Three-photon Rabi model with a Kerr term: can a converged truncation be trusted?

A doublet (σz = ±1, σ₊ = σ₋† = |↑⟩⟨↓|) couples to an untruncated oscillator a. In units of a's quantum,
H = a†a + σz + 0.0125a†²a² + 0.1(a³ + a†³)(σ₊ + σ₋).
Among the states that H connects to |1,↓⟩ (one quantum), the lowest level seems to settle when a few are kept. Is that plateau the sector's ground energy?

Bounds are rounded outwards (lower ones down, upper ones up). Gaps and percentages come from the printed numbers, and the percentage for the plateau is rounded up.

a³σ₊ annihilates |1,↓⟩, and a†³σ₊ and a†³σ₋ alternately generate |1,↓⟩, |4,↑⟩, |7,↓⟩, |10,↑⟩, |13,↓⟩, …. In this chain d(n) = ⟨n|H|n⟩ and β(n) = ⟨n−1|H|n⟩², counting sites from 0.
|6j+1,↓⟩: d(2j) = (6j+1) − 1 + 0.0125(6j+1)(6j) = 0.45j² + 6.075j, β(2j) = 0.01(6j+1)(6j)(6j−1).
|6j+4,↑⟩: d(2j+1) = (6j+4) + 1 + 0.0125(6j+4)(6j+3) = 0.45j² + 6.525j + 5.15, β(2j+1) = 0.01(6j+4)(6j+3)(6j+2).
Thus d = 0, 5.15, 6.525, 12.125, 13.95, 20, 22.275, 28.775, … and β = 0, 0.24, 2.1, 7.2, 17.16, 33.6, 58.14, 92.4, ….

Cut after sites 1, 2, 3, 4, 6 and 8, the chain gives the upper bounds −0.04618770, −0.04918283, −0.04949973, −0.04953943, −0.04954670 and −0.04954697.

Further along, a flat wave of alternating sign has about this energy:
n | (d(n) + d(n+1))/2 | β(n+1) | β(n+2) | mean d minus both √β
2 | 9.325 | 7.2 | 17.16 | 2.50
4 | 16.975 | 33.6 | 58.14 | 3.55
10 | 45.325 | 359.04 | 466.2 | 4.78
20 | 110.575 | 2499.84 | 2874.3 | 6.96
40 | 308.575 | 18607.44 | 20002.5 | 30.7
100 | 1442.575 | 278178.24 | 286523.1 | 380
200 | 5132.575 | 2192556.24 | 2225444.1 | 2160
400 | 19262.575 | 17409912.24 | 17540486.1 | 10902

For any weight q > 0, a link can lower the energy by at most qψ(n)² + (β/q)ψ(n−1)², by a completed square. So H ≥ diag R, with R(n) = d(n) − q(n) − β(n+1)/q(n+1) and q(0) = 0. The weights q(2j) = 0.0125(6j+1)(6j) and q(2j+1) = 0.0125(6j+4)(6j+3) give
R(2j) = 0.45j² + 6.075j − 0.0125(6j+1)(6j) − 0.8(6j+2) = 1.2j − 1.6,
R(2j+1) = 0.45j² + 6.525j + 5.15 − 0.0125(6j+4)(6j+3) − 0.8(6j+5) = 1.2j + 1.
So the lowest energy is E ≥ R(0) = −1.6.

Now keep up to 9 sites exact. Beyond site 8, R(n) ≥ R(10) = 4.4 ≥ x = −0.04956, so there the pivots of H − x, eliminated inwards by p(n) = d(n) − x − β(n+1)/p(n+1), are at least q(n). From q(9) = 9.45, rounding down:
p(8): 31.54956 − 196.56/9.45 → 10.74956
p(7): 28.82456 − 138/10.74956 → 15.98682
p(6): 22.32456 − 92.4/15.98682 → 16.54479
p(5): 20.04956 − 58.14/16.54479 → 16.53546
p(4): 13.99956 − 33.6/16.53546 → 11.96756
p(3): 12.17456 − 17.16/11.96756 → 10.74068
p(2): 6.57456 − 7.2/10.74068 → 5.90421
p(1): 5.19956 − 2.1/5.90421 → 4.84388
p(0): 0.04956 − 0.24/4.84388 → 0.00001
All are positive, so E ≥ −0.04956. Each row below is a separate certificate, whose pivots keep more digits than the worked ones. With S = d(0) − E ≈ 0.0495:
last site kept | lower (pivots) | upper (chain cut there) | gap/S | time
1 | −0.40 (tail) | −0.04 | 7.3 | 4 ms
2 | −0.32 | −0.04 | 5.7 | 5 ms
3 | −0.0508 | −0.0494 | 0.028 | 4 ms
5 | −0.049569 | −0.049545 | 4.8e-4 | 5 ms
6 | −0.0495526 | −0.0495467 | 1.2e-4 | 6 ms
8 | −0.04954718 | −0.04954697 | 4.2e-6 | 7 ms
(tail): set by the least R further out.

So the plateau is the lowest level, to within 0.0005% of S. The last trial state peaks on site 0, |1,↓⟩, with ⟨a†a⟩ ≈ 1.03 and ⟨σz⟩ ≈ −0.980 (uncertified). The first bound is short by 3132% of S.